# Onsager's bound, improved by the squares of the random-phase approximation: one C=N bond and one C–H σ bond of formaldoxime

Formaldoxime (CH₃NO, SMILES C=NO). Bond lengths in Å: C–N 1.26; C–H5 1.08. We keep 6 electrons in 6 localized RHF/cc-pVDZ orbitals, and freeze the other 18. Filled in the mean field: 1 = σ(C–N), 2 = π(C–N), 3 = σ(C–H5). Empty: 4 = σ*(C–H5), 5 = π*(C–N), 6 = σ*(C–N).

H = Σ h_pq E_pq + ½ Σ (pq|rs) (E_pq E_rs − δ_qr E_ps), where E_pq = a†_p↑ a_q↑ + a†_p↓ a_q↓. It is defined by these rounded integrals, in millihartree, with h_pq = h_qp and (pq|rs) = (qp|rs) = (rs|pq). Any others are zero.
h11 = −3848, h22 = −2808, h33 = −2989, h44 = −2077, h55 = −2512, h66 = −2356, h13 = −123, h14 = −29, h25 = −38, h34 = −340, h36 = −108, h46 = −43
(11|11) = 853, (11|22) = 583, (11|33) = 416, (11|44) = 424, (11|55) = 561, (11|66) = 736, (22|22) = 511, (22|33) = 380, (22|44) = 375, (22|55) = 507, (22|66) = 546, (33|33) = 709, (33|44) = 644, (33|55) = 411, (33|66) = 444, (44|44) = 640, (44|55) = 406, (44|66) = 448, (55|55) = 532, (55|66) = 555, (66|66) = 699
(12|12) = 76, (13|13) = 13, (14|14) = 16, (15|15) = 27, (16|16) = 159, (23|23) = 17, (24|24) = 11, (25|25) = 153, (26|26) = 32, (34|34) = 152, (35|35) = 26, (36|36) = 24, (45|45) = 18, (46|46) = 24, (56|56) = 42
(11|13) = −2, (11|14) = −7, (11|16) = −65, (11|25) = −53, (11|34) = 102, (11|36) = 40, (11|46) = 6, (22|13) = 3, (22|14) = −1, (22|16) = −36, (22|25) = −44, (22|34) = 75, (22|36) = 24, (22|46) = 4, (33|13) = 21, (33|14) = 26, (33|16) = 73, (33|25) = 98, (33|34) = 10, (33|36) = 2, (33|46) = 17, (44|13) = 14, (44|14) = 19, (44|16) = 78, (44|25) = 93, (44|34) = −4, (44|36) = −1, (44|46) = 11, (55|13) = 2, (55|14) = −1, (55|16) = −25, (55|25) = −28, (55|34) = 89, (55|36) = 18, (66|14) = −5, (66|16) = −38, (66|25) = −27, (66|34) = 109, (66|36) = 28
(12|15) = −12, (12|23) = 10, (12|24) = 7, (12|26) = −2, (12|35) = 18, (12|45) = 13, (12|56) = 51, (13|14) = 13, (13|16) = 13, (13|25) = 10, (13|34) = 7, (13|36) = 12, (13|46) = 13, (14|16) = 4, (14|25) = 5, (14|34) = −2, (14|36) = 12, (14|46) = 17, (15|23) = 7, (15|24) = 6, (15|26) = 28, (15|35) = 5, (15|45) = 5, (15|56) = −5, (16|25) = 119, (16|34) = 33, (16|36) = −9, (16|46) = −6, (23|24) = 11, (23|26) = 10, (23|35) = 20, (23|45) = 15, (23|56) = 8, (24|26) = 7, (24|35) = 14, (24|45) = 13, (24|56) = 6, (25|34) = 34, (25|36) = −11, (25|46) = −5, (26|35) = 8, (26|45) = 7, (26|56) = 1, (34|36) = 8, (34|46) = −10, (35|45) = 19, (35|56) = 14, (36|46) = 19, (45|56) = 10

Proved bounds are rounded outwards, the gaps between them come from the printed numbers, and a number after “at most” is rounded up. Means, estimates and other approximate numbers below are rounded one at a time, so a list of them can miss its exact total in the last digit, and one that shows as zero may just be small. The bounds and gains that are used to compare choices come from unrounded coefficients, so a proof with rounded ones can differ from them. Choices that are combined are tuned again together, so their gains do not simply add.

The aim is to bound the lowest energy E of 6 electrons from below, by writing H as nonnegative operators plus a one-electron operator. Write E12 for E_pq with p = 1 and q = 2, n1 = E11, T12 = E12 + E21 and |A|² = A†A.

## The repulsion as a sum of squares

Measure the densities from their mean-field values: δn1 = n1 − 2, δn2 = n2 − 2, δn3 = n3 − 2, δn4 = n4, δn5 = n5 and δn6 = n6. Let X_pq be δn_p for p = q and T_pq for p < q, and W = ½ Σ (pq|rs) X_pq X_rs, summed over p ≤ q and r ≤ s. Then H − W = Σ h_pq E_pq + J − S. Here J is the mean field's Hartree potential less its Hartree energy, and S = ½ Σ (pr|rq) E_pq is the self-interaction:
J = −9662 + 3704 n1 + 2948 n2 + 3010 n3 + 2886 n4 + 2958 n5 + 3452 n6 + 44 T13 + 36 T14 − 56 T16 + 2 T25 + 374 T34 + 132 T36 + 54 T46
S = 572 n1 + 400 n2 + 470.5 n3 + 430.5 n4 + 399 n5 + 490 n6 + 11.5 T13 + 12.5 T14 − 40.5 T16 − 25 T25 + 34 T34 + 28.5 T36 + 20 T46

Completing the square in each X in turn (a Cholesky factorization) writes W as a sum of squares of Hermitian operators, whose weights are all positive: δn1 427, δn2 56, δn3 212, δn4 26, δn5 12, δn6 13, T12 38, T13 5.7, T14 1.3, T15 13, T16 33, T23 6.4, T24 1.9, T25 26, T26 0.51, T34 33, T35 0.41, T36 3.3, T45 0.80, T46 0.57, T56 3.2. Dropping W, as Onsager did, leaves
H ≥ −9662 − 716 n1 − 260 n2 − 449.5 n3 + 378.5 n4 + 47 n5 + 606 n6 − 90.5 T13 − 5.5 T14 − 15.5 T16 − 11 T25 − 4.5 T36 − 9 T46
A one-electron operator is least when the lowest eigenvectors of its matrix are filled with two electrons each. Its eigenvalues, rounded down, are −744.1, −421.7, −260.4, 47.3, 378.1 and 606.5, so E ≥ −9662 − 2·744.1 − 2·421.7 − 2·260.4 = −12514.4. Here and below, weights and slacks are shown rounded, but the weights' signs and the bounds on the eigenvalues were checked in exact arithmetic.

## A trial state

H is small enough to diagonalize numerically, so we use the ground state and its energy to choose a short trial state, allowing up to seven configurations and 26 determinants in all. For an upper bound, mix these configurations, where |↑↓20↑↓⟩ means a†_1↑ a†_2↓ a†_3↑ a†_3↓ a†_5↑ a†_6↓ acting on the vacuum, and so on:
φ1 = |222000⟩
φ2 = |202020⟩
φ3 = |↑↑20↓↓⟩ − 2|↑↓20↑↓⟩ + |↑↓20↓↑⟩ + |↓↑20↑↓⟩ − 2|↓↑20↓↑⟩ + |↓↓20↑↑⟩
φ4 = |220200⟩
φ5 = |022002⟩
φ6 = |2↑↓↑↓0⟩ − |2↑↓↓↑0⟩ − |2↓↑↑↓0⟩ + |2↓↑↓↑0⟩
φ7 = |↑2↑↓0↓⟩ − 2|↑2↓↑0↓⟩ + |↑2↓↓0↑⟩ + |↓2↑↑0↓⟩ − 2|↓2↑↓0↑⟩ + |↓2↓↑0↑⟩
The determinant |222000⟩ has the energy −2·3848 − 2·2808 − 2·2989 + 853 + 511 + 709 + 4·583 + 4·416 + 4·380 − 2·76 − 2·13 − 2·17 = −11913. By the Slater–Condon rules, the lower triangle of ⟨φi|H + 11913|φj⟩ is
φ1: 0
φ2: 153, 729
φ3: 714, 408, 23832
φ4: 152, 0, 0, 1773
φ5: 159, 0, 408, 0, 2860
φ6: −96, −8, −120, −8, 0, 4428
φ7: 198, 0, 432, 120, 120, −408, 28992
Take ψ = 200 φ1 − 36 φ2 − 5 φ3 − 16 φ4 − 10 φ5 + 4 φ6 − φ7. Then ⟨ψ|H + 11913|ψ⟩ = −2882856 and ⟨ψ|ψ⟩ = 42028, so E ≤ −11913 − 2882856/42028 ≤ −11981.5.

## Where the slack is

Dropping W treats every X as if it could stay at zero. But in |222000⟩ a transition density T_ia, from an orbital i to an emptier orbital a, has ⟨T_ia²⟩ = n_i − n_a, so the loss should be near ½ Σ (n_i − n_a)(ia|ia) = 16 + 27 + 159 + 11 + 153 + 32 + 152 + 26 + 24 = 600. The bounds are in fact about 532.9 apart, of which ⟨W⟩ in ψ is 482.1, and 50.7 is the one-electron operator's mean in ψ above its minimum. Rounding accounts for the remaining 0.1.

## Squares that nearly vanish on the ground state

The de-excitation E_ia gives zero on the mean-field state, so a square built around it wastes little. With a little T_ia added, w E_ia + c T_ia = (w + c) E_ia + c E_ai has the form of an annihilation operator of the random-phase approximation. For any C = Σ c_pq X_pq and w > 0,
|w E_ia + C|²/w = w E_ai E_ia + ½ (T_ia C + C T_ia) + C²/w + ½ [E_ai − E_ia, C].
The two middle terms come out of W. The commutator is a one-electron operator, by [E_pq, E_rs] = δ_qr E_ps − δ_ps E_rq. The first term has to be paid for by the gap between the two orbitals' levels, which are the coefficients of n_i and n_a in the bound on H above. The operator E_ai E_ia is at most 2, and vanishes if a is empty or i is full, so for any split w = u + v with u, v ≥ 0,
2u (2 − n_i) + 2v n_a − w E_ai E_ia ≥ 0.
Subtracting this from H raises level i by 2u and lowers level a by 2v. For an estimate take C = c T_ia alone. It uses up the term ½ K T_ia² of W, where K = (ia|ia), when c + c²/w = K/2, and its commutator c (n_a − n_i) then gains c for each electron that i has more than a. The levels meet when 2w + 2c reaches their gap Δ, which gives c = KΔ/(2K + 2Δ).

| excitation i → a | K | Δ | c | w | estimated gain |
| --- | --- | --- | --- | --- | --- |
| 1 → 4 | 16 | 1094.5 | 8 | 539 | 16 |
| 1 → 5 | 27 | 763 | 13.04 | 368 | 26 |
| 1 → 6 | 159 | 1322 | 71 | 590 | 142 |
| 2 → 4 | 11 | 638.5 | 5.4 | 314 | 11 |
| 2 → 5 | 153 | 307 | 51.1 | 102 | 102 |
| 2 → 6 | 32 | 866 | 15.4 | 418 | 31 |
| 3 → 4 | 152 | 828 | 64 | 350 | 128 |
| 3 → 5 | 26 | 496.5 | 12.4 | 236 | 25 |
| 3 → 6 | 24 | 1055.5 | 11.7 | 516 | 23 |

Excitations that share an orbital have to share its distance from the Fermi level, so begin with the best set that share none, leaving out any that gains under a tenth as much as the largest. That is 1 → 6, 2 → 5 and 3 → 4, for an estimated gain of 372. Once T_ia² is used up, W can stay positive only if its other terms with T_ia go too. So each further X_pq enters C with about (ia|pq)/(1 + 2c/w), less whatever any other squares already take of that coupling. Since all the levels have to fit around one Fermi level, we take w and its split into u and v from a numerical optimization of every coefficient, and then tune them to suit this rule for C.

For 1 → 6 take u = 220 and v = 290:
880 − 440 n1 + 580 n6 − 510 E61E16 ≥ 0
|510 E16 + C16|²/510 ≥ 0, with C16 = 68.1 T16 − 49.5 δn1 − 26.1 δn2 + 47.7 δn3 + 52.8 δn4 − 19.4 δn5 − 30.7 δn6 + 9.3 T13 + 2.7 T14 + 72.5 T25 + 14.9 T34 − 6.3 T36 − 4 T46
½ [E61 − E16, C16] = −68.1 n1 + 68.1 n6 + 3.15 T13 + 2 T14 − 9.4 T16 + 4.65 T36 + 1.35 T46

For 2 → 5 take u = 57 and v = 38:
228 − 114 n2 + 76 n5 − 95 E52E25 ≥ 0
|95 E25 + C25|²/95 ≥ 0, with C25 = 44.5 T25 − 23.9 δn1 − 21.6 δn2 + 43.4 δn3 + 40.6 δn4 − 14.8 δn5 − 13.4 δn6 + 3.6 T13 + 2.3 T14 + 13.5 T16 + 4.6 T34 − 5.1 T36 − 1.6 T46
½ [E52 − E25, C25] = −44.5 n2 + 44.5 n5 − 3.4 T25

For 3 → 4 take u = 110 and v = 200:
440 − 220 n3 + 400 n4 − 310 E43E34 ≥ 0
|310 E34 + C34|²/310 ≥ 0, with C34 = 62.6 T34 + 76.3 δn1 + 56 δn2 + 2.2 δn3 − 7.8 δn4 + 65.2 δn5 + 79.8 δn6 + 4.4 T13 − 1.7 T14 + 9.1 T16 + 14.9 T25 + 6.3 T36 − 6.8 T46
½ [E43 − E34, C34] = −62.6 n3 + 62.6 n4 + 0.85 T13 + 2.2 T14 + 5 T34 + 3.4 T36 + 3.15 T46

Subtract all these nonnegative operators from H. An exact Cholesky factorization confirms that what remains of W is still a sum of squares. Its terms in the T_ia² are roughly
7.9 T14² + 14 T15² + 0.12 T16² + 5.5 T24² + 0.13 T25² + 16 T26² + 0.10 T34² + 13 T35² + 12 T36²
Dropping it leaves
H ≥ −11210 − 207.9 n1 − 101.5 n2 − 166.9 n3 − 84.1 n4 − 73.5 n5 − 42.1 n6 − 94.5 T13 − 9.7 T14 − 6.1 T16 − 7.6 T25 − 5 T34 − 12.55 T36 − 13.5 T46
Its eigenvalues, rounded down, are −285.5, −103.5, −91.6, −87.1, −71.6 and −37.1, so E ≥ −11210 − 2·285.5 − 2·103.5 − 2·91.6 = −12171.2.

The lower bound is at most 189.7 below the upper bound. Evaluating each nonnegative part in ψ shows where that slack lies.

| part | slack |
| --- | --- |
| the bound on E61E16 | 4.3 |
| the square for 1 → 6 | 7.3 |
| the bound on E52E25 | 6.4 |
| the square for 2 → 5 | 8.9 |
| the bound on E43E34 | 4.5 |
| the square for 3 → 4 | 8.1 |
| what remains of W | 136.4 |
| the one-electron part | 13.7 |
| rounding of the total and of the rows above | 0.1 |

## What to add next

- A square for another excitation takes its exchange integral out of W, but competes for the same gaps.
- The bound on E_ai E_ia is loose when both electrons have moved from i to a. Squares of pair operators can put that slack to use. A plain square leaves a loss of K − 2c = K²/(K + Δ), which is roughly twice the pair's true correlation energy, so they should win back about half of that.
- Any sum q of the δn is an integer, so q(q + 1) ≥ 0 and q(q − 1) ≥ 0. Subtracting a multiple of the first spends some of W to lower those orbitals' levels, and of the second to raise them, which can leave more room for u and v.
- A leftover term in T_ia lets the one-electron part mix i and a without paying any repulsion. Centring the squares on another density adds that density's potential, which can cancel the term.

With every coefficient optimized numerically, the inequalities used so far would give about −12169.0. The table has a selection of candidates. Of the other excitations, we try only the five with the largest estimated gains. The last column is how much each candidate would add to that, optimized in the same way (computed, not proved).

| candidate | evidence | gain |
| --- | --- | --- |
| a square for 1 → 4 | what remains of W's T14² term is 16 in ψ, and level 4 is now 124 above level 1 | 11.0 |
| a square for 1 → 5 | what remains of W's T15² term is 26 in ψ, and level 5 is now 134 above level 1 | 24.7 |
| a square for 2 → 6 | what remains of W's T26² term is 31 in ψ, and level 6 is now 59 above level 2 | 22.3 |
| a square for 3 → 5 | what remains of W's T35² term is 25 in ψ, and level 5 is now 93 above level 3 | 11.7 |
| a square for 3 → 6 | what remains of W's T36² term is 23 in ψ, and level 6 is now 125 above level 3 | 17.0 |
| pair squares for 1 → 6 | ½ K²/(K + Δ) ≈ 8.5 | 6.8 |
| pair squares for 2 → 5 | ½ K²/(K + Δ) ≈ 25.4 | 13.0 |
| pair squares for 3 → 4 | ½ K²/(K + Δ) ≈ 11.8 | 9.8 |
| a downward shift of levels 2 and 5 | now at −102 and −74 | 0.0 |
| an upward shift of levels 3 and 4 | now at −167 and −84 | 0.0 |
| new centres | T25 has the coefficient −8, and level 5 is now 28 above level 2 | 8.3 |

Go through the best candidates in order of gain, keeping each that still adds enough to those already kept, up to three now and two more in a second and last round. What counts as enough is set afresh in each round, from its best gain and the distance to the upper bound. Take a square for 1 → 5, a square for 2 → 6 and a square for 3 → 6, for a bound of about −12112.5.

After that the others would add: a square for 1 → 4, 12.8; a square for 3 → 5, 10.1; pair squares for 1 → 6, 8.9; pair squares for 2 → 5, 12.0; pair squares for 3 → 4, 11.0; a downward shift of levels 2 and 5, 0.0; an upward shift of levels 3 and 4, 0.0; new centres, 4.8. None of these is much more than a tenth of the distance to the upper bound, so stop there.

## The improved proof

Start again from Onsager's form of H, with new weights and with operators D in place of the C. The weights are found as before, and the D follow the same rule as the C. With that rule and the rounding, the proof can fall short of the optimized bound.

For 1 → 6 take u = 140 and v = 210:
560 − 280 n1 + 420 n6 − 350 E61E16 ≥ 0
|350 E16 + D16|²/350 ≥ 0, with D16 = 64.2 T16 − 45.1 δn1 − 23.5 δn2 + 42.2 δn3 + 47.1 δn4 − 17.7 δn5 − 28.3 δn6 + 8.5 T13 + 2.5 T14 + 62.5 T25 + 12.4 T34 − 5.2 T36 − 3.5 T46
½ [E61 − E16, D16] = −64.2 n1 + 64.2 n6 + 2.6 T13 + 1.75 T14 − 8.4 T16 + 4.25 T36 + 1.25 T46

For 2 → 5 take u = 60 and v = 34:
240 − 120 n2 + 68 n5 − 94 E52E25 ≥ 0
|94 E25 + D25|²/94 ≥ 0, with D25 = 43.9 T25 − 22 δn1 − 20.7 δn2 + 42.9 δn3 + 39.9 δn4 − 14.1 δn5 − 12.1 δn6 + 3.7 T13 + 2.6 T14 + 16.8 T16 + 4.8 T34 − 3.8 T36 − T46
½ [E52 − E25, D25] = −43.9 n2 + 43.9 n5 − 3.3 T25

For 3 → 4 take u = 99 and v = 180:
396 − 198 n3 + 360 n4 − 279 E43E34 ≥ 0
|279 E34 + D34|²/279 ≥ 0, with D34 = 61.6 T34 + 73.9 δn1 + 54.3 δn2 + 1.7 δn3 − 8 δn4 + 63.3 δn5 + 77.4 δn6 + 4 T13 − 1.9 T14 + 9.9 T16 + 14.1 T25 + 5.3 T36 − 7 T46
½ [E43 − E34, D34] = −61.6 n3 + 61.6 n4 + 0.95 T13 + 2 T14 + 4.85 T34 + 3.5 T36 + 2.65 T46

For 1 → 5 take u = 62 and v = 0:
248 − 124 n1 − 62 E51E15 ≥ 0
|62 E15 + D15|²/62 ≥ 0, with D15 = 10 T15 − 9.2 T12 + 3.7 T23 + 3.5 T24 + 9.8 T26 + 2.5 T35 + 2.7 T45 − 4.2 T56
½ [E51 − E15, D15] = −10 n1 + 10 n5 − 1.25 T13 − 1.35 T14 + 2.1 T16 − 4.6 T25

For 2 → 6 take u = 0 and v = 71:
142 n6 − 71 E62E26 ≥ 0
|71 E26 + D26|²/71 ≥ 0, with D26 = 12.3 T26 + 0.7 T12 + 11.2 T15 + 6.6 T23 + 4.4 T24 + 5.4 T35 + 4.6 T45 + 1.7 T56
½ [E62 − E26, D26] = −12.3 n2 + 12.3 n6 + 0.35 T16 − 0.85 T25 + 3.3 T36 + 2.2 T46

For 3 → 6 take u = 20 and v = 17:
80 − 40 n3 + 34 n6 − 37 E63E36 ≥ 0
|37 E36 + D36|²/37 ≥ 0, with D36 = 9.3 T36 + 22.6 δn1 + 13 δn2 + 4.5 δn3 + 2.6 δn4 + 9.2 δn5 + 15.4 δn6 + 8.3 T13 + 8.2 T14 − 0.6 T16 − 1.5 T25 + 0.7 T34 + 12.7 T46
½ [E63 − E36, D36] = −9.3 n3 + 9.3 n6 + 0.3 T13 + 4.15 T16 − 6.35 T34 − 5.45 T36 + 0.35 T46

Subtract all these nonnegative operators from H. An exact Cholesky factorization confirms that what remains of W is still a sum of squares. Its terms in the T_ia² are roughly
6.1 T14² + 0.12 T15² + 0.16 T16² + 5.0 T24² + 0.16 T25² + 0.020 T26² + 0.10 T34² + 12 T35² + 0.031 T36²
Dropping it leaves
H ≥ −11186 − 237.8 n1 − 83.8 n2 − 140.6 n3 − 43.1 n4 − 74.9 n5 − 75.8 n6 − 93.1 T13 − 7.9 T14 − 13.7 T16 − 2.25 T25 + 1.5 T34 − 10.1 T36 − 15.45 T46
Its eigenvalues, rounded down, are −295.8, −84.9, −84.4, −80.4, −74.4 and −36.4, so E ≥ −11186 − 2·295.8 − 2·84.9 − 2·84.4 = −12116.2.

The lower bound is at most 134.7 below the upper bound. Evaluating each nonnegative part in ψ shows where that slack lies.

| part | slack |
| --- | --- |
| the bound on E61E16 | 3.0 |
| the square for 1 → 6 | 12.8 |
| the bound on E52E25 | 6.3 |
| the square for 2 → 5 | 9.0 |
| the bound on E43E34 | 4.1 |
| the square for 3 → 4 | 9.6 |
| the bound on E51E15 | 1.5 |
| the square for 1 → 5 | 6.7 |
| the bound on E62E26 | 1.7 |
| the square for 2 → 6 | 8.8 |
| the bound on E63E36 | 1.0 |
| the square for 3 → 6 | 8.5 |
| what remains of W | 51.8 |
| the one-electron part | 9.8 |
| rounding of the total and of the rows above | 0.1 |

## Result

So −12116.2 ≤ E ≤ −11981.5 is proved for this Hamiltonian. The window is 134.7 millihartree wide, against the 68.5 by which the upper bound lies below the mean-field determinant. Diagonalizing in floating point gives E ≈ −11985.9, which isn't part of the proof.

# The same method for one C=N bond and one C–H σ bond of formaldoxime with its C–H5 bond stretched to 1.80 Å

Formaldoxime (CH₃NO, SMILES C=NO), with its C–H5 bond stretched from 1.08 to 1.80 Å. Bond lengths in Å: C–N 1.26. We keep 6 electrons in 6 localized RHF/cc-pVDZ orbitals, and freeze the other 18. Filled in the mean field: 1 = σ(C–N), 2 = π(C–N), 3 = σ(C–H5). Empty: 4 = σ*(C–H5), 5 = π*(C–N), 6 = σ*(C–N). The exchange integrals (pq|pq) listed below are rounded up, to keep the repulsion positive.

H = Σ h_pq E_pq + ½ Σ (pq|rs) (E_pq E_rs − δ_qr E_ps), where E_pq = a†_p↑ a_q↑ + a†_p↓ a_q↓. It is defined by these rounded integrals, in millihartree, with h_pq = h_qp and (pq|rs) = (qp|rs) = (rs|pq). Any others are zero.
h11 = −3748, h22 = −2719, h33 = −2306, h44 = −2087, h55 = −2397, h66 = −2228, h13 = −61, h14 = 5, h16 = 37, h25 = 9, h34 = −424, h36 = −84, h46 = −68
(11|11) = 851, (11|22) = 586, (11|33) = 353, (11|44) = 385, (11|55) = 561, (11|66) = 736, (22|22) = 515, (22|33) = 321, (22|44) = 340, (22|55) = 509, (22|66) = 549, (33|33) = 503, (33|44) = 501, (33|55) = 341, (33|66) = 365, (44|44) = 535, (44|55) = 364, (44|66) = 399, (55|55) = 532, (55|66) = 556, (66|66) = 700
(12|12) = 78, (13|13) = 14, (14|14) = 17, (15|15) = 28, (16|16) = 158, (23|23) = 11, (24|24) = 10, (25|25) = 154, (26|26) = 33, (34|34) = 162, (35|35) = 17, (36|36) = 17, (45|45) = 17, (46|46) = 24, (56|56) = 42
(11|13) = −7, (11|14) = −20, (11|16) = −61, (11|25) = −49, (11|34) = 124, (11|36) = 32, (11|46) = 19, (22|13) = −1, (22|14) = −9, (22|16) = −35, (22|25) = −44, (22|34) = 96, (22|36) = 19, (22|46) = 11, (33|13) = 18, (33|14) = 24, (33|16) = 50, (33|25) = 68, (33|34) = 7, (33|36) = 4, (33|46) = 10, (44|13) = 15, (44|14) = 22, (44|16) = 60, (44|25) = 72, (44|34) = 5, (44|36) = 4, (44|46) = 8, (55|13) = 1, (55|14) = −7, (55|16) = −23, (55|25) = −26, (55|34) = 109, (55|36) = 14, (55|46) = 6, (66|13) = −4, (66|14) = −14, (66|16) = −37, (66|25) = −27, (66|34) = 130, (66|36) = 21, (66|46) = 10
(12|15) = −10, (12|23) = 6, (12|24) = 3, (12|26) = −2, (12|35) = 15, (12|45) = 14, (12|56) = 51, (13|14) = 13, (13|16) = 14, (13|25) = 12, (13|34) = 11, (13|36) = 9, (13|46) = 13, (14|16) = 13, (14|25) = 12, (14|34) = 2, (14|36) = 10, (14|46) = 15, (15|23) = 7, (15|24) = 7, (15|26) = 29, (15|35) = 4, (15|45) = 3, (15|56) = −4, (16|25) = 119, (16|34) = 35, (16|36) = −9, (16|46) = −11, (23|24) = 9, (23|26) = 7, (23|35) = 12, (23|45) = 11, (23|56) = 5, (24|26) = 6, (24|35) = 11, (24|45) = 11, (24|56) = 3, (25|34) = 37, (25|36) = −10, (25|46) = −11, (26|35) = 5, (26|45) = 4, (26|56) = 1, (34|36) = 6, (35|45) = 15, (35|56) = 10, (36|46) = 17, (45|56) = 10

The aim is to bound the lowest energy E of 6 electrons from below, by writing H as nonnegative operators plus a one-electron operator.

## The repulsion as a sum of squares

Measure the densities from their mean-field values: δn1 = n1 − 2, δn2 = n2 − 2, δn3 = n3 − 2, δn4 = n4, δn5 = n5 and δn6 = n6. Then H − W = Σ h_pq E_pq + J − S.
J = −8778 + 3580 n1 + 2844 n2 + 2354 n3 + 2452 n4 + 2822 n5 + 3300 n6 + 20 T13 − 10 T14 − 92 T16 − 50 T25 + 454 T34 + 110 T36 + 80 T46
S = 573 n1 + 400.5 n2 + 362 n3 + 382.5 n4 + 395 n5 + 487 n6 + 7 T13 + 4 T14 − 40 T16 − 28 T25 + 33 T34 + 28 T36 + 26.5 T46

Completing the square in each X in turn (a Cholesky factorization) writes W as a sum of squares of Hermitian operators, whose weights are all positive: δn1 426, δn2 56, δn3 151, δn4 17, δn5 12, δn6 12, T12 39, T13 6.3, T14 2.0, T15 13, T16 59, T23 4.1, T24 1.3, T25 27, T26 0.76, T34 36, T35 0.69, T36 2.3, T45 0.83, T46 1.4, T56 4.0. Dropping W, as Onsager did, leaves
H ≥ −8778 − 741 n1 − 275.5 n2 − 314 n3 − 17.5 n4 + 30 n5 + 585 n6 − 48 T13 − 9 T14 − 15 T16 − 13 T25 − 3 T34 − 2 T36 − 14.5 T46
Its eigenvalues, rounded down, are −746.7, −308.7, −276.1, −17.8, 30.5 and 585.5, so E ≥ −8778 − 2·746.7 − 2·308.7 − 2·276.1 = −11441.

## A trial state

H is small enough to diagonalize numerically, so we use the ground state and its energy to choose a short trial state, allowing up to seven configurations and 26 determinants in all. For an upper bound, mix these configurations, where |↑↓20↑↓⟩ means a†_1↑ a†_2↓ a†_3↑ a†_3↓ a†_5↑ a†_6↓ acting on the vacuum, and so on:
φ1 = |222000⟩
φ2 = |220200⟩
φ3 = |202020⟩
φ4 = |↑↑20↓↓⟩ − 2|↑↓20↑↓⟩ + |↑↓20↓↑⟩ + |↓↑20↑↓⟩ − 2|↓↑20↓↑⟩ + |↓↓20↑↑⟩
φ5 = |022002⟩
φ6 = |200220⟩
φ7 = |2↑↓↑↓0⟩ − |2↑↓↓↑0⟩ − |2↓↑↑↓0⟩ + |2↓↑↓↑0⟩
The determinant |222000⟩ has the energy −2·3748 − 2·2719 − 2·2306 + 851 + 515 + 503 + 4·586 + 4·353 + 4·321 − 2·78 − 2·14 − 2·11 = −10843. By the Slater–Condon rules, the lower triangle of ⟨φi|H + 10843|φj⟩ is
φ1: 0
φ2: 162, 670
φ3: 154, 0, 729
φ4: 714, 0, 408, 23940
φ5: 158, 0, 0, 408, 2873
φ6: 0, 154, 162, 0, 0, 1413
φ7: −96, −30, −30, −132, 0, −96, 2218
Take ψ = 200 φ1 − 44 φ2 − 37 φ3 − 5 φ4 − 10 φ5 + 9 φ6 + 7 φ7. Then ⟨ψ|H + 10843|ψ⟩ = −4062080 and ⟨ψ|ψ⟩ = 43982, so E ≤ −10843 − 4062080/43982 ≤ −10935.3.

## Where the slack is

Dropping W treats every X as if it could stay at zero. But in |222000⟩ a transition density T_ia, from an orbital i to an emptier orbital a, has ⟨T_ia²⟩ = n_i − n_a, so the loss should be near ½ Σ (n_i − n_a)(ia|ia) = 17 + 28 + 158 + 10 + 154 + 33 + 162 + 17 + 17 = 596. The bounds are in fact about 505.7 apart, of which ⟨W⟩ in ψ is 436.5, and 69.2 is the one-electron operator's mean in ψ above its minimum.

## Squares that nearly vanish on the ground state

| excitation i → a | K | Δ | c | w | estimated gain |
| --- | --- | --- | --- | --- | --- |
| 1 → 4 | 17 | 723.5 | 8.3 | 353 | 17 |
| 1 → 5 | 28 | 771 | 13.5 | 372 | 27 |
| 1 → 6 | 158 | 1326 | 70.6 | 592 | 141 |
| 2 → 4 | 10 | 258 | 5 | 124 | 10 |
| 2 → 5 | 154 | 305.5 | 51 | 102 | 102 |
| 2 → 6 | 33 | 860.5 | 16 | 414 | 32 |
| 3 → 4 | 162 | 296.5 | 52.4 | 96 | 105 |
| 3 → 5 | 17 | 344 | 8 | 164 | 16 |
| 3 → 6 | 17 | 899 | 8.3 | 441 | 17 |

Excitations that share an orbital have to share its distance from the Fermi level, so begin with the best set that share none, leaving out any that gains under a tenth as much as the largest. That is 1 → 6, 2 → 5 and 3 → 4, for an estimated gain of 348. Once T_ia² is used up, W can stay positive only if its other terms with T_ia go too. So each further X_pq enters C with about (ia|pq)/(1 + 2c/w), less whatever any other squares already take of that coupling.

For 1 → 6 take u = 190 and v = 290:
760 − 380 n1 + 580 n6 − 480 E61E16 ≥ 0
|480 E16 + C16|²/480 ≥ 0, with C16 = 67 T16 − 46 δn1 − 25 δn2 + 32 δn3 + 40 δn4 − 18 δn5 − 29 δn6 + 10 T13 + 9 T14 + 71.6 T25 + 19.6 T34 − 6 T36 − 8 T46
½ [E61 − E16, C16] = −67 n1 + 67 n6 + 3 T13 + 4 T14 − 8.5 T16 + 5 T36 + 4.5 T46

For 2 → 5 take u = 39 and v = 52:
156 − 78 n2 + 104 n5 − 91 E52E25 ≥ 0
|91 E25 + C25|²/91 ≥ 0, with C25 = 44 T25 − 23 δn1 − 23 δn2 + 30 δn3 + 31 δn4 − 15 δn5 − 15 δn6 + 4 T13 + 5 T14 + 13.6 T16 + 7.7 T34 − 4 T36 − 4 T46
½ [E52 − E25, C25] = −44 n2 + 44 n5 − 4 T25

For 3 → 4 take u = 54 and v = 33:
216 − 108 n3 + 66 n4 − 87 E43E34 ≥ 0
|87 E34 + C34|²/87 ≥ 0, with C34 = 50 T34 + 61 δn1 + 47 δn2 − 2 δn4 + 52 δn5 + 63 δn6 + 4 T13 + 3.5 T16 + 7.4 T25 + 3 T36 + T46
½ [E43 − E34, C34] = −50 n3 + 50 n4 + 2 T14 + T34 − 0.5 T36 + 1.5 T46

Subtract all these nonnegative operators from H. An exact Cholesky factorization confirms that what remains of W is still a sum of squares. Its terms in the T_ia² are roughly
8.1 T14² + 14 T15² + 0.47 T16² + 5.0 T24² + 0.42 T25² + 17 T26² + 0.81 T34² + 8.5 T35² + 8.1 T36²
Dropping it leaves
H ≥ −9910 − 294 n1 − 153.5 n2 − 156 n3 − 133.5 n4 − 118 n5 − 62 n6 − 51 T13 − 15 T14 − 6.5 T16 − 9 T25 − 4 T34 − 6.5 T36 − 20.5 T46
Its eigenvalues, rounded down, are −312.6, −155.7, −139.5, −137.3, −115.9 and −56.3, so E ≥ −9910 − 2·312.6 − 2·155.7 − 2·139.5 = −11125.6.

The lower bound is at most 190.3 below the upper bound.

| part | slack |
| --- | --- |
| the bound on E61E16 | 3.8 |
| the square for 1 → 6 | 9.9 |
| the bound on E52E25 | 6.9 |
| the square for 2 → 5 | 9.0 |
| the bound on E43E34 | 8.6 |
| the square for 3 → 4 | 9.5 |
| what remains of W | 126.4 |
| the one-electron part | 16.1 |
| rounding of the total and of the rows above | 0.1 |

## What to add next

With every coefficient optimized numerically, the inequalities used so far would give about −11122.3. The table has a selection of candidates. Of the other excitations, we try only the five with the largest estimated gains. The last column is how much each candidate would add to that, optimized in the same way (computed, not proved).

| candidate | evidence | gain |
| --- | --- | --- |
| a square for 1 → 4 | what remains of W's T14² term is 15 in ψ, and level 4 is now 161 above level 1 | 9.5 |
| a square for 1 → 5 | what remains of W's T15² term is 27 in ψ, and level 5 is now 176 above level 1 | 24.6 |
| a square for 2 → 6 | what remains of W's T26² term is 32 in ψ, and level 6 is now 92 above level 2 | 23.0 |
| a square for 3 → 5 | what remains of W's T35² term is 16 in ψ, and level 5 is now 38 above level 3 | 4.9 |
| a square for 3 → 6 | what remains of W's T36² term is 15 in ψ, and level 6 is now 94 above level 3 | 9.1 |
| pair squares for 1 → 6 | ½ K²/(K + Δ) ≈ 8.4 | 6.9 |
| pair squares for 2 → 5 | ½ K²/(K + Δ) ≈ 25.8 | 13.2 |
| pair squares for 3 → 4 | ½ K²/(K + Δ) ≈ 28.6 | 15.3 |
| a downward shift of levels 2 and 5 | now at −154 and −118 | 0.0 |
| an upward shift of levels 3 and 4 | now at −156 and −134 | 0.0 |
| new centres | T25 has the coefficient −9, and level 5 is now 36 above level 2 | 10.3 |

Take a square for 1 → 5, a square for 2 → 6 and pair squares for 3 → 4, for a bound of about −11065.3.

After that the others would add: a square for 1 → 4, 10.2; a square for 3 → 5, 5.8; a square for 3 → 6, 8.5; pair squares for 1 → 6, 8.2; pair squares for 2 → 5, 12.2; a downward shift of levels 2 and 5, 0.0; an upward shift of levels 3 and 4, 0.0; new centres, 5.7. None of these is much more than a tenth of the distance to the upper bound, so stop there.

## The improved proof

Start again from Onsager's form of H, with new weights and with operators D in place of the C.

With the pair operator P_p = a_p↓ a_p↑, the bound on E_ai E_ia still holds after subtracting 2u |P_i†|² + 2v |P_a|². Put in their place 2u |P_i† + t P_a†|² + 2v |P_a + t P_i|², which nearly vanish if −t is near the amplitude for moving the pair from i to a. Since 2 (P_a†P_i + P_i†P_a) = T_ia² − 2 E_ai E_ia + n_a − n_i, 2|P_i|² ≤ n_i and 2|P_a†|² ≤ 2 − n_a, that gives
2u (2 − n_i) + 2v n_a + ½ s (T_ia² + n_a − n_i) + u t² (2 − n_a) + v t² n_i − w E_ai E_ia ≥ 0,
where s = 2 (u + v) t and w = u + v + s. We round u t² and v t² up.

For 1 → 6 take u = 130 and v = 230:
520 − 260 n1 + 460 n6 − 360 E61E16 ≥ 0
|360 E16 + D16|²/360 ≥ 0, with D16 = 64.4 T16 − 44.1 δn1 − 23.8 δn2 + 29.2 δn3 + 36.5 δn4 − 17.4 δn5 − 28.7 δn6 + 8.9 T13 + 8.4 T14 + 64.1 T25 + 16.9 T34 − 5.8 T36 − 7 T46
½ [E61 − E16, D16] = −64.4 n1 + 64.4 n6 + 2.9 T13 + 3.5 T14 − 7.7 T16 + 4.45 T36 + 4.2 T46

For 2 → 5 take u = 37 and v = 51:
148 − 74 n2 + 102 n5 − 88 E52E25 ≥ 0
|88 E25 + D25|²/88 ≥ 0, with D25 = 43.3 T25 − 23 δn1 − 22.7 δn2 + 29 δn3 + 29.9 δn4 − 15.3 δn5 − 14.8 δn6 + 4 T13 + 4.5 T14 + 15.7 T16 + 7.2 T34 − 4.3 T36 − 4.3 T46
½ [E52 − E25, D25] = −43.3 n2 + 43.3 n5 − 3.7 T25

For 3 → 4 take u = 45, v = 30 and s = 40, so that t ≈ 0.27:
186.4 − 107.8 n3 + 76.8 n4 + 20 T34² − 115 E43E34 ≥ 0
|115 E34 + D34|²/115 ≥ 0, with D34 = 43.3 T34 + 75.3 δn1 + 58.2 δn2 − 0.3 δn3 − 1.9 δn4 + 64.5 δn5 + 77.1 δn6 + 5.4 T13 + 0.3 T14 + 5.4 T16 + 9.5 T25 + 4.1 T36 + 0.8 T46
½ [E43 − E34, D34] = −43.3 n3 + 43.3 n4 − 0.15 T13 + 2.7 T14 + 0.8 T34 − 0.4 T36 + 2.05 T46

For 1 → 5 take u = 66 and v = 0:
264 − 132 n1 − 66 E51E15 ≥ 0
|66 E15 + D15|²/66 ≥ 0, with D15 = 10.5 T15 − 7.7 T12 + 4.3 T23 + 4.5 T24 + 10.6 T26 + 2.3 T35 + 1.7 T45 − 3.4 T56
½ [E51 − E15, D15] = −10.5 n1 + 10.5 n5 − 1.15 T13 − 0.85 T14 + 1.7 T16 − 3.85 T25

For 2 → 6 take u = 0 and v = 68:
136 n6 − 68 E62E26 ≥ 0
|68 E26 + D26|²/68 ≥ 0, with D26 = 12.4 T26 + 0.3 T12 + 11 T15 + 4.1 T23 + 3.3 T24 + 3.1 T35 + 2.5 T45 + 1.5 T56
½ [E62 − E26, D26] = −12.4 n2 + 12.4 n6 + 0.15 T16 − 0.75 T25 + 2.05 T36 + 1.65 T46

Subtract all these nonnegative operators from H. An exact Cholesky factorization confirms that what remains of W is still a sum of squares. Its terms in the T_ia² are roughly
8.1 T14² + 0.050 T15² + 0.025 T16² + 4.5 T24² + 0.20 T25² + 0.14 T26² + 0.014 T34² + 8.3 T35² + 8.1 T36²
Dropping it leaves
H ≥ −9896.4 − 274.1 n1 − 145.8 n2 − 162.9 n3 − 137.6 n4 − 125.8 n5 − 87.8 n6 − 49.6 T13 − 14.35 T14 − 9.15 T16 − 4.7 T25 − 3.8 T34 − 8.1 T36 − 22.4 T46
Its eigenvalues, rounded down, are −295.3, −146.9, −144.4, −144.1, −124.8 and −78.8, so E ≥ −9896.4 − 2·295.3 − 2·146.9 − 2·144.4 = −11069.6.

The lower bound is at most 134.3 below the upper bound.

| part | slack |
| --- | --- |
| the bound on E61E16 | 2.9 |
| the square for 1 → 6 | 14.4 |
| the bound on E52E25 | 6.7 |
| the square for 2 → 5 | 9.7 |
| the bound on E43E34 | 1.0 |
| the square for 3 → 4 | 2.4 |
| the bound on E51E15 | 1.5 |
| the square for 1 → 5 | 7.2 |
| the bound on E62E26 | 1.5 |
| the square for 2 → 6 | 8.3 |
| what remains of W | 64.9 |
| the one-electron part | 13.7 |
| rounding of the total and of the rows above | 0.1 |

## Result

So −11069.6 ≤ E ≤ −10935.3 is proved for this Hamiltonian. The window is 134.3 millihartree wide, against the 92.3 by which the upper bound lies below the mean-field determinant. Diagonalizing in floating point gives E ≈ −10941.1, which isn't part of the proof.